TM gap above band 2 of a rectangular photonic crystal of round rods, with plane group pm

Light in the plane of an infinite crystal obeys −∇²E = (2πν)² εE, for the field perpendicular to the plane, where ν is 1 over the vacuum wavelength. The cell is spanned by perpendicular vectors of lengths 1 and 1.25. With centres in fractional coordinates, ε = 12 in a disc of radius 0.16 centred at (1/2, 1/2); ε = 12 in a disc of radius 0.11 centred at (0, 0.05); and ε = 1 elsewhere. Bound max ν₂(k) and min ν₃(k) over the Brillouin zone.

Bounds, including that on |k|, are rounded outwards (lower ones down, upper ones up). So are the percentages that bound gap/midgap, which come from the printed bounds on ν.

Wave vectors are listed in the reciprocal basis, so exp(2πi G·r) is periodic for integers G = (h, j), and |G|² = h² + 0.64j². The discs fill f = π×0.16²/1.25 ≈ 0.06434 and π×0.11²/1.25 ≈ 0.03041 of the cell. So ε has mean 2.042 and Fourier coefficients 11 × Σ f F S, where F = 2J₁(x)/x at x = 2π|G| × radius, and S is the mean of exp(−2πi G·r) over the centres. These are the first few, with each entry calculated from unrounded values:

G | G² | x | F | S | coefficient
(0, 1) | 0.64 | 0.80, 0.55 | 0.921, 0.962 | −1, 0.951 − 0.309i | −0.346 − 0.099i
(1, 0) | 1 | 1.01, 0.69 | 0.879, 0.941 | −1, 1 | −0.307
(1, 1) | 1.64 | 1.29, 0.89 | 0.807, 0.905 | 1, 0.951 − 0.309i | 0.859 − 0.094i
(0, 2) | 2.56 | 1.61, 1.11 | 0.710, 0.855 | 1, 0.809 − 0.588i | 0.734 − 0.168i
(1, 2) | 3.56 | 1.90, 1.30 | 0.613, 0.802 | −1, 0.809 − 0.588i | −0.217 − 0.158i
(2, 0) | 4 | 2.01, 1.38 | 0.573, 0.779 | 1, 1 | 0.666
(2, 1) | 4.64 | 2.17, 1.49 | 0.518, 0.747 | −1, 0.951 − 0.309i | −0.129 − 0.077i

Write [g] for a function's matrix in the kept plane waves. Ritz's method, with [ε], gives upper bounds. By Cauchy–Schwarz, multiplication by a positive g is at least the operator that is [1/g]⁻¹ on those waves and 0 on the rest. Apply that to g = c − ε, with a constant c > 12. The omitted waves then decouple and see ε = c. So replacing [ε] by c − [1/g]⁻¹ gives lower bounds, so long as each omitted wave has |k + G|² ≥ cν².

For example, at k = (0, 1/2) keep the two waves with |k + G|² = 0.16, the next having 1.16. The better standing wave puts 0.0948 + 0.0327 of its square in the discs, so its Ritz value is ν² ≈ 0.16/(0.1275×12 + 0.8725×1), and ν₁ ≤ 0.259. For ν = 0.217, c ≈ 24.63, and the replacement's larger eigenvalue is c − 1/(0.1275×0.079177 + 0.8725×0.042319) ≈ 3.362, at most |k|²/ν² ≈ 3.398. So ν₁ ≥ 0.217 there.

Symmetry and time reversal leave 1/4 of the zone, a quadrilateral with corners Γ = (0, 0), Y = (0, 1/2), X = (1/2, 0) and S = (1/2, 1/2). There |k| ≤ 0.641, so c = (least omitted |G| − 0.641)²/0.67², rounded down, serves up to ν = 0.67. Where a coarse search puts the edges:

waves | next G² | c | ν₂ at Γ | ν₃ at S | time
15 | 4 | 4.11 | ≤ 0.406, no lower bound | ≤ 0.580, no lower bound | 5 ms
47 | 11.56 | 16.9 | [0.365, 0.391] | [0.512, 0.558] | 13 ms
133 | 35.24 | 62.4 | [0.3865, 0.3894] | [0.5475, 0.5513] | 74 ms
353 | 89.96 | 174 | [0.38865, 0.38921] | [0.54997, 0.55071] | 0.9 s

With 353 waves, the symmetry points and corners have:

k | vacuum ν² | ν₂ | ν₃
Γ | 0, 16/25 (×2) | [0.388, 0.390] | [0.619, 0.621]
Y | 4/25 (×2), 29/25 (×4) | [0.290, 0.292] | [0.611, 0.613]
X | 1/4 (×2), 0.89 (×4) | [0.344, 0.345] | [0.594, 0.596]
S | 0.41 (×4) | [0.379, 0.381] | [0.549, 0.551]

The quadratic form is convex in k. So on a triangle, the top Ritz value in the centre's two lowest states is greatest at a corner, and bounds ν₂ from above. Five triangles give ν₂ ≤ 0.4267:

corners | its ν there
Γ, Y, (1/4, 1/4) | 0.4267, 0.3245, 0.3763
Γ, X, (1/4, 1/4) | 0.4200, 0.3993, 0.3804
(1/4, 1/4), Y, (1/4, 1/2) | 0.3917, 0.2979, 0.3365
(1/4, 1/4), (1/4, 1/2), S | 0.3742, 0.3420, 0.4118
(1/4, 1/4), X, S | 0.3954, 0.3673, 0.4128

For ν₃, take the lower-bound form, replace it by its tangent in k at the centre, and add a large penalty, of rank two, on its own two lowest states there. The least eigenvalue is then at most ν₃², and concave in k, so it's least at a corner. Five triangles give ν₃ ≥ 0.5049:

corners | its ν there
Γ, Y, (1/4, 1/4) | 0.5877, 0.5841, 0.5796
Γ, X, (1/4, 1/4) | 0.5942, 0.5466, 0.5820
(1/4, 1/4), Y, (1/4, 1/2) | 0.5744, 0.5993, 0.5749
(1/4, 1/4), (1/4, 1/2), S | 0.5808, 0.5713, 0.5164
(1/4, 1/4), X, S | 0.5710, 0.5720, 0.5049

Now bisect the worst cell repeatedly, each half keeping its parent's bound if that is better.

triangles | max ν₂ ≤ | min ν₃ ≥ | gap/midgap ≥ | time
2 + 2 | 0.4481 | 0.4370 | not proved | 0.6 s
5 + 5 | 0.4267 | 0.5049 | 16.7% | 1.9 s
20 + 20 | 0.3917 | 0.5495 | 33.5% | 8.5 s
80 + 80 | 0.3893 | 0.5499 | 34.1% | 34 s

So 0.3893 < ν < 0.5499 has no TM mode. Conversely ν₂ ≥ 0.38865 at Γ and ν₃ ≤ 0.55071 at S, which encloses both edges and limits the ratio to 34.6%. Before rounding, the cutoff's uncertainty in those two levels makes up nearly all of the enclosures' combined width. Those two Ritz states hold 87% and 44% of their electric energy where ε = 12.

TE modes fill this gap: band 2 runs from below 0.377 at Y to above 0.638 at Γ.

With 147 waves and other sizes:

radius | max ν₂ | min ν₃
0.145, 0.095 | [0.411, 0.417] | [0.574, 0.579]
0.155, 0.105 | [0.393, 0.399] | [0.555, 0.561]
0.165, 0.115 | [0.377, 0.382] | [0.535, 0.542]
0.175, 0.125 | [0.363, 0.368] | [0.515, 0.522]

Raising ε anywhere lowers every frequency, so 0.417 < ν < 0.515 stays free of TM modes even if each radius errs independently by up to 0.015.